The saturation field of the spin-1 Ising–Heisenberg trimerized chain with single-ion anisotropy

Each cell n ∈ ℤ has spins aₙ, bₙ and cₙ of length 1 (ħ = 1), and

H = H₀ − h Sᶻ_total, with H₀ = Σₙ [aₙ·bₙ + bₙ·cₙ − 0.25 cᶻₙaᶻₙ₊₁ − 0.5 [(aᶻₙ)² + (bᶻₙ)² + (cᶻₙ)²]].

Bracket h_sat, the least h at which the polarized state is a ground state.

Bounds and percentage ranges are rounded outwards (lower ends down, upper ends up), but values after ≈ are rounded to the nearest. Excesses come from the printed numbers.

The polarized state has ⟨H₀⟩ = 2 × 1 − 0.25 × 1 − 3 × 0.5 × 1 = 0.25 per cell. A magnon (one spin lowered by a step) of momentum k costs an eigenvalue of h + T, where the Hermitian matrix T has

T_aa = −0.25, T_bb = −1.5, T_cc = −0.25, T_ab = 1, T_ac = 0, T_bc = 1.

At every k, det(h + T) = (h − 0.25)(h² − 1.75h − 1.625). The largest root in h is the same at every k (a flat band). Below it a magnon lowers the energy, so h_sat ≥ h₁ = (7 + 3√17)/8 ≈ 2.42116.

For each spin let ν = s − Sᶻ and β = S⁺/√(2s). Then, summing the quadratic form over sites, H = const + β†(h + T)β + V, with

V = Σₙ [ν(aₙ)ν(bₙ) + ν(bₙ)ν(cₙ) − 0.25 ν(cₙ)ν(aₙ₊₁) + (h − 1.25) ν(aₙ)(ν(aₙ) − 1)/2 + (h − 2.5) ν(bₙ)(ν(bₙ) − 1)/2 + (h − 1.25) ν(cₙ)(ν(cₙ) − 1)/2].

Magnons attract through ν(cₙ)ν(aₙ₊₁) and ν(bₙ)(ν(bₙ) − 1), so h₁ might not suffice.

N magnons that change H₀ by E prove h_sat ≥ −E/N. A site named twice is lowered twice. On Bloch sums of the magnon pairs a₁b₂, b₁a₂, b₁b₂ and c₁b₂ with momentum 0, H₀ changes by [[−1.75, 0, 1, 0], [0, −1.75, 1, 0], [1, 1, −3, 1], [0, 0, 1, −1.75]], with lowest level at most −4.2163, so h_sat ≥ 2.1081, not yet above h₁. Each row below limits the span from the first magnon to the last, in sites ordered a₁, b₁, c₁, a₂, …, which cramps the larger N.

N | greatest span | states | momentum | mean span | h_sat ≥ | above h₁?
2 | 48 | 147 | 0 | 3.0 | 2.42411 | yes
3 | 24 | 972 | 0 | 6.0 | 2.42508 | yes
4 | 12 | 1290 | 0 | 9.0 | 2.42556 | yes
5 | 8 | 1134 | 0 | 6.2 | 2.34454 | no
6 | 6 | 648 | 0 | 6.0 | 2.21358 | no

The four magnons favour b₁b₂b₃b₄ (24%), b₁b₂b₃a₄ (5.1%) and c₁b₂b₃b₄ (5.1%), with the rest spread over other configurations. A matrix-product state of bond dimension 16 has ⟨H₀⟩ ≤ −2.177019 and ⟨Sᶻ⟩ ≥ 1.999999 per cell, which gives h_sat ≥ (0.25 + 2.177019)/(3 − 1.999999) ≥ 2.42701.

From above, H is the sum of the translates of

K = a₁·b₁ + b₁·c₁ − (1/4) [cᶻ₁aᶻ₂ + (aᶻ₁)² + (aᶻ₂)²] − (1/2) [(bᶻ₁)² + (cᶻ₁)²] − h[(1/2) (aᶻ₁ + aᶻ₂) + bᶻ₁ + cᶻ₁],

whose polarized state lies below all its states with 1, 2, 3 and 4 magnons beyond h ≈ 3.1005, 2.699, 1.820 and 1.498 respectively (no larger number needs more than the highest of these), so h_sat ≤ 3.101. Longer runs of sites, and added terms that cancel between translates, give these upper bounds:

best cluster tried of each length | equal shares | best terms added | excess over 2.42701 | time
a₁…a₂ | 3.101 | 2.42726 | 0.010% | 0.08 s
c₁…a₃ | 3.379 | 2.42704 | 0.0012% | 0.1 s
a₁…c₂ | 2.4337 | 2.42704 | 0.0012% | 0.8 s

So 2.42701 ≤ h_sat ≤ 2.42704, which exceeds h₁ by 0.24 to 0.25%. The lower bound comes from the matrix-product state, and the upper from the row c₁…a₃, by separate certificates that are not printed.

With coupling g on (aᶻₙ)² + (bᶻₙ)² + (cᶻₙ)², and 2, 3 and 4 magnons kept within spans of only 32, 16 and 10 sites, which can understate or hide their binding:

g | h₁ | reached at | from 2 to 4 magnons | best upper bound on a₁…c₂
−0.25 | (9 + 3√17)/8 ≈ 2.6712 | every k | 2.6750 (N = 3) | 2.6771
−0.75 | (5 + 3√17)/8 ≈ 2.1712 | every k | 2.2823 (N = 4) | 2.2830
−1 | (3 + 3√17)/8 ≈ 1.9212 | every k | 2.2494 (N = 4) | 2.2499
−1.5 | (−1 + 3√17)/8 ≈ 1.4212 | every k | 2.2014 (N = 4) | 2.2016
−2 | (−5 + 3√17)/8 ≈ 0.9212 | every k | 2.1683 (N = 4) | 2.1685